The best order of 4 unequal parallel dipoles on a ring

4 classical particles move on a circle of radius 1: 1 of kind A (moment q = 1), 1 of kind B (moment q = 2), 1 of kind C (moment q = 4) and 1 of kind D (moment q = 6). A pair at chord distance r adds qq′/r³. Find the order in the ground state, and enclose its energy E₀.

Bounds, including the cost of other orders, are rounded outwards (lower ones down, upper ones up), and the closest rival's energy down and its slack up. Percentages come from the printed bounds.

Clusters first. Each pair is best off diametrically opposite, which gives AB 1 × 0.25, AC 1 × 0.5, AD 1 × 0.75, BC 1 × 1, BD 1 × 1.5, CD 1 × 3. So E₀ ≥ 7. The sum of a triple's three such pair energies has the minimum (certified as below) ABC 2.531 (×1), ABD 3.503 (×1), ACD 5.805 (×1), BCD 8.108 (×1). Each pair lies in 2 triples, and dividing the total by 2 gives E₀ ≥ 9.97.

In a fixed cyclic order a pair's angle θ stays between 0 and 2π, and with r = 2 sin(θ/2) its energy has a second derivative of at least (3/32)qq′. Under shifts δ with Σqδ = 0, the pairs' Taylor terms ½ × (3/32)qq′(δ − δ′)² add up to (39/64)Σqδ², as Σq = 13. So trial angles with net torques G (per radian) bound their whole order by E ≥ E_trial − Σ (16/39)G²/q. Take ACBD at 0, 80, 170, 270 degrees. For each later particle, a row gives the distance, the pair energy and the torque on that particle, each calculated from the angles.
A₁ | 1.286, 1.883, 3.365 | 1.992, 0.253, 0.033 | 1.414, 2.121, −3.182
C₂ | 1.414, 2.828, 4.243 | 1.992, 3.035, −0.398
B₃ | 1.532, 3.337, 4.2
particle | G | slack
A₁ | −0.216 | 0.019
C₂ | −0.48 | 0.024
B₃ | 0.076 | 0.0012
D₄ | 0.62 | 0.026
The rows' pair energies sum to 4.257 + 5.863 + 3.337. The minimum for ACBD is therefore in [13.386, 13.457].

trial for ACBD | lower | upper | gap/E₀
equal spacing | 11.3 | 13.9 | 19%
equilibrium rounded to 5° | 13.386 | 13.457 | 0.53%
equilibrium rounded to 1° | 13.4336 | 13.4427 | 0.068%
equilibrium rounded to 0.1° | 13.441954 | 13.441968 | 0.00010%
Measured from the final upper bound, the cluster bounds leave 48% and 26%.

The closest rival, ABCD, taken at 0, 65, 155, 275, has the torques 0.008, 0.221, 0.421, −0.65, so it can't go below its energy less its slack, 13.692 − 0.058 = 13.634. Certifying all 3 orders (up to rotation and reflection) at their equilibria, in interval arithmetic, took under 0.01 s.
rank | order | spacings, each to the nearest degree | E, at least
1 | ACBD | 79, 92, 101, 88 | 13.441966
2 | ABCD | 66, 90, 118, 86 | 13.679
3 | ABDC | 66, 100, 117, 77 | 13.735
The first equilibrium's energy is at most 13.441967. So 13.441966 ≤ E₀ ≤ 13.441967, and the ground state is ACBD. Any inequivalent order costs at least 0.23 more, about 1.7% of E₀.